Dicke model of 4 qubits

N = 4 qubits with Pauli matrices X, Y, Z couple to an untruncated mode through q = a + a† and y = ΣXᵢ/√N. In units of a's quantum,
H = a†a + 2ΣZᵢ + 0.3qy.
Enclose the ground energy E over all spin sectors, and ⟨q²⟩.

Bounds and percentage ranges are rounded outwards (lower ends down, upper ends up). Gaps and percentage errors come from the printed numbers.

With |A|² = A†A, a†a = |a − a†|²/4 + q²/4 − 1/2, so the commuting coordinates x = (q, y) have the potential xᵀKx/4, with K = [1, 0.6; 0.6, 0]. The qubits' splitting is Δ = 4. If their total spin were an oscillator (Holstein–Primakoff), the squared frequencies would be the eigenvalues of diag(1, 4)(K + diag(0, 4)), so z² − 17z + 14.56 = 0 and z ≈ 0.905, 16.1. The unrounded roots estimate E as (Σ√z − 5)/2 − 8 ≈ −8.0184927. A product state with ⟨X⟩ = 0, and each mode in its best Gaussian state, gives E ≤ −8.000000. Ritz's method on 405 permutation-symmetric states about it gives E ≤ −8.018434, a gain of C ≈ 0.0184.

From below, subtract |A|²/4 for one operator A on each mode and each qubit, as if the ground state were a Gaussian in x.
For a: A = (a − a†) + 0.97q + 0.121y. Its commutator leaves (0.97 − 1)/2 = −0.015.
For a qubit: A = −icY + 2.003(X − y/√4) + (0.241q + 1.999y)/√4. Its own X has the weight 2.003 + (1.999 − 2.003)/4 = 2.002, so c = 4/2.002 ≈ 1.998002 makes the commutator supply 2Z. In the sum over the group, Σ(X − y/√N)² = N − y² and its cross terms cancel, so the group costs 4(c² + 2.003²)/4 ≤ 8.004021.
Let W's rows be the linear forms in x that end each A. What is left of K is
K + diag(0, 2.003²) − WᵀW = [0.001019, 0.000871; 0.000871, 0.001367].
That is positive semidefinite, with the nonzero pivots 0.0010, 6.2e-4, so E ≥ −0.015 − 8.004021 = −8.019021.

With more digits, and with parts of W left out:
restriction | lower bound | gap/C | time
no x in the mode's A (adiabatic) | −8.501 | 26 | 10 ms
W diagonal | −8.333 | 17 | 10 ms
no q in the qubits' A | −8.092 | 4.0 | 10 ms
no y in the mode's A | −8.0230 | 0.25 | 10 ms
no restriction | −8.018464 | 0.0016 | 10 ms
The oscillator estimate is too low by 0.15% to 0.32% of C.

Re-optimized squares give H + 0.01q² ≥ −8.008114 and H − 0.01q² ≥ −8.029044. Subtracting E ≤ −8.018434 and dividing shows 1.032 ≤ ⟨q²⟩ ≤ 1.061 in the ground state, where a's vacuum has 1.

With one thing changed, and C taken afresh in each row:
change | product state's energy (⟨X⟩ = 0) | oscillator estimate | E | gap/C
mode–qubit couplings × 0.25 | −8.0000000 | −8.0011268 | [−8.0011275, −8.0011266] | 8.0e-4
× 0.5 | −8.0000000 | −8.0045297 | [−8.0045287, −8.0045263] | 5.3e-4
× 0.75 | −8.0000000 | −8.0102776 | [−8.0102691, −8.0102599] | 9.0e-4
× 1.5 | −8.00000 | −8.04316 | [−8.04300, −8.04281] | 0.0044
× 2 | −8.00000 | −8.08132 | [−8.08065, −8.07996] | 0.0086
each N × 4 | −32.0000000 | −32.0184927 | [−32.0184863, −32.0184779] | 4.5e-4
each N × 20 | −160.0000000 | −160.0184927 | [−160.0184962, −160.0184897] | 3.5e-4